Bounds on the spin states of a tetrahedral d³ complex

The cluster has eight orbitals and nine electrons, with model parameters in eV:
- ion A: orbitals xz, yz, xy, z² and x²−y² at ε = −0.8, with xz, yz and xy raised by 1.5; U = 4, J = 0.8
- ligand L: orbitals xz, yz and xy at ε = 0; no interaction
Each atom has Σ εᵢnᵢ + U Σ nᵢ↑nᵢ↓, plus Kanamori's (U − 5J/2)nᵢnⱼ − 2J Sᵢ·Sⱼ + J(c†ᵢ↑c†ᵢ↓cⱼ↓cⱼ↑ + h.c.) for each pair of its orbitals. The hopping −t Σσ (c†ᵢσ cⱼσ + h.c.) has t = 1.2 for A(xz)–L(xz), A(yz)–L(yz) and A(xy)–L(xy). Ligand orbitals are named after the d orbitals whose symmetry they share.

E(S) is this finite model's lowest energy with total spin S, measured from 3.9 eV, the rounded minimum without hopping. Which spin is lowest, and how much of the Hilbert space does a proof need?

Bounds are rounded outwards (lower ones down, upper ones up, after a tiny safety margin that can shift even round values). Differences and percentages come from the printed numbers.

Write n(s) for an atom with n electrons and spin s. The atomic multiplets used below are
- A: 3(3/2) at 3.9; 3(1/2) at 5.215 and 7.8; 4(2) at 9.4; 4(1) at 11.589, 12.6 and 15; 4(0) at 13.189; 5(5/2) at 16.5; 5(3/2) at 19.6, 20.5 and 22.1; 5(1/2) at 22
- L: 0 for any filling

Sort the states of spin S into classes by the multiplet on each atom. If a state's parts have lengths xₖ, then ⟨H⟩ ≥ Σ fₖxₖ² − 2Σ τₖₗxₖxₗ, where fₖ is class k's atomic energy and τₖₗ, for l < k, is the norm of the hopping between two classes. So this comparison matrix's lowest eigenvalue bounds E(S) from below. H also conserves the parity of the electron count in each of {A(xz), L(xz)}, {A(yz), L(yz)}, {A(xy), L(xy)}, A(z²) and A(x²−y²), so each parity sector can have its own matrix, and E(S) is at least the least of their bounds. Numerically a lowest state lies in (even, even, even, even, odd) for S = 1/2, (even, even, odd, odd, odd) for S = 3/2 and (even, odd, even, odd, odd) for S = 5/2. There the matrix has 33 classes for S = 1/2, 21 classes for S = 3/2 and nine classes for S = 5/2, of which the table lists the main ones.

class | A L | f | τ to earlier rows, S = 1/2 | τ to earlier rows, S = 3/2 | τ to earlier rows, S = 5/2 | x² at the bound, S = 3/2 | true weight
1 | 3(3/2) 6(0) | 0 | no such state | – | no such state | 0.859 | 0.867
2 | 3(1/2) 6(0) | 1.315 | – | no such state | no such state | – | –
3 | 3(1/2) 6(0) | 3.9 | – | no such state | no such state | – | –
4 | 4(2) 5(1/2) | 5.5 | no such state | 1.90 to 1 | – | 0.092 | 0.091
5 | 4(1) 5(1/2) | 7.689 | 2.51 to 2, 0.276 to 3 | no such state | no such state | – | –
6 | 4(1) 5(1/2) | 8.7 | no such state | 1.77 to 1 | no such state | 0.037 | 0.034
7 | 4(0) 5(1/2) | 9.289 | 1.45 to 2, 0.159 to 3 | no such state | no such state | – | –
8 | 4(1) 5(1/2) | 11.1 | no such state | 0.693 to 1 | no such state | 0.004 | 0.003
9 | 5(5/2) 4(0) | 12.6 | no such state | no such state | 1.20 to 4 | – | –
10 | 5(5/2) 4(1) | 12.6 | no such state | 1.86 to 4 | 1.42 to 4 | 0.002 | 0.002
11 | 5(3/2) 4(1) | 15.7 | 2.72 to 5 | no such state | no such state | – | –
12 | 5(3/2) 4(1) | 16.6 | no such state | 0.900 to 4, 1.82 to 6 | 1.47 to 4 | 0.001 | 0.0008
13 | 5(1/2) 4(0) | 18.1 | 1.86 to 5, 1.48 to 7 | no such state | no such state | – | –
14 | 5(3/2) 4(1) | 18.2 | no such state | 0.520 to 4, 1.02 to 6, 1.26 to 8 | 0.849 to 4 | 0.0006 | 0.0003
the rest | … | … | … | … | … | 0.004 | 0.002

With their entries unrounded, the whole matrices' lowest eigenvalues are at least 0.0949, −1.0331 and 4.7829. Next, keep all states below a cut in f. Alone they give an upper bound. Keeping their coupling to the rest, whose own block is replaced by floors from its comparison matrix, gives a lower bound. For S = 3/2 the cuts keep 3, 9, 19, 94 and 217 of 1344 states. The last row is a verified diagonalization, and the others took 52 s in all.

method | E(1/2) | E(3/2) | E(5/2)
classes by charge alone | ≥ 0.025 | ≥ −1.228 | ≥ 4.916
classes by multiplet | ≥ 0.083 | ≥ −1.057 | ≥ 4.625
classes by multiplet and parity | ≥ 0.094 | ≥ −1.034 | ≥ 4.782
cut at 1 eV | ≥ 0.094 | [−1.034, 0.001] | ≥ 4.782
cut at 3 eV | [0.094, 1.315] | [−1.034, 0.001] | ≥ 4.782
cut at 6 eV | [0.094, 1.315] | [−1.034, −0.591] | [4.782, 5.501]
cut at 10 eV | [0.095, 0.236] | [−1.034, −0.888] | [4.905, 5.501]
cut at 16 eV | [0.109, 0.183] | [−1.010, −0.944] | [5.015, 5.227]
all states | [0.1186, 0.1187] | [−1.0045, −1.0044] | [5.0289, 5.0290]

For S = 3/2 the multiplet bound in the sector shown misses the last row's upper end by 0.0287 eV, or 2.9% of |E(3/2)|, which measures the gain from hopping. Making the true state's couplings between classes all negative changes nothing, so the slack comes from its parts not attaining the norms and floors. Finer classes needn't help: for S = 5/2, splitting the charge classes by multiplet lowers the bound. The ground state is a quartet, as the same diagonalization puts the spins not shown at or above 12.49 eV, and the doublet is 1123.0 to 1123.2 meV higher. Given its upper bound, the rows down to classes by charge alone already exclude the other spins shown.

With every hopping scaled, the bound by multiplet and parity and a numerical eigenvector give these brackets.

factor | E(1/2) | E(3/2) | E(5/2) | width/|E(3/2)|
0.25 | [1.23652, 1.23664] | [−0.06593, −0.06579] | [5.453, 5.470] | 0.21%
0.5 | [1.0033, 1.0051] | [−0.2626, −0.2605] | [5.316, 5.380] | 0.81%
1.5 | [−1.351, −1.246] | [−2.273, −2.147] | [3.937, 4.471] | 5.9%
2 | [−3.269, −2.987] | [−3.934, −3.601] | [2.826, 3.734] | 9.2%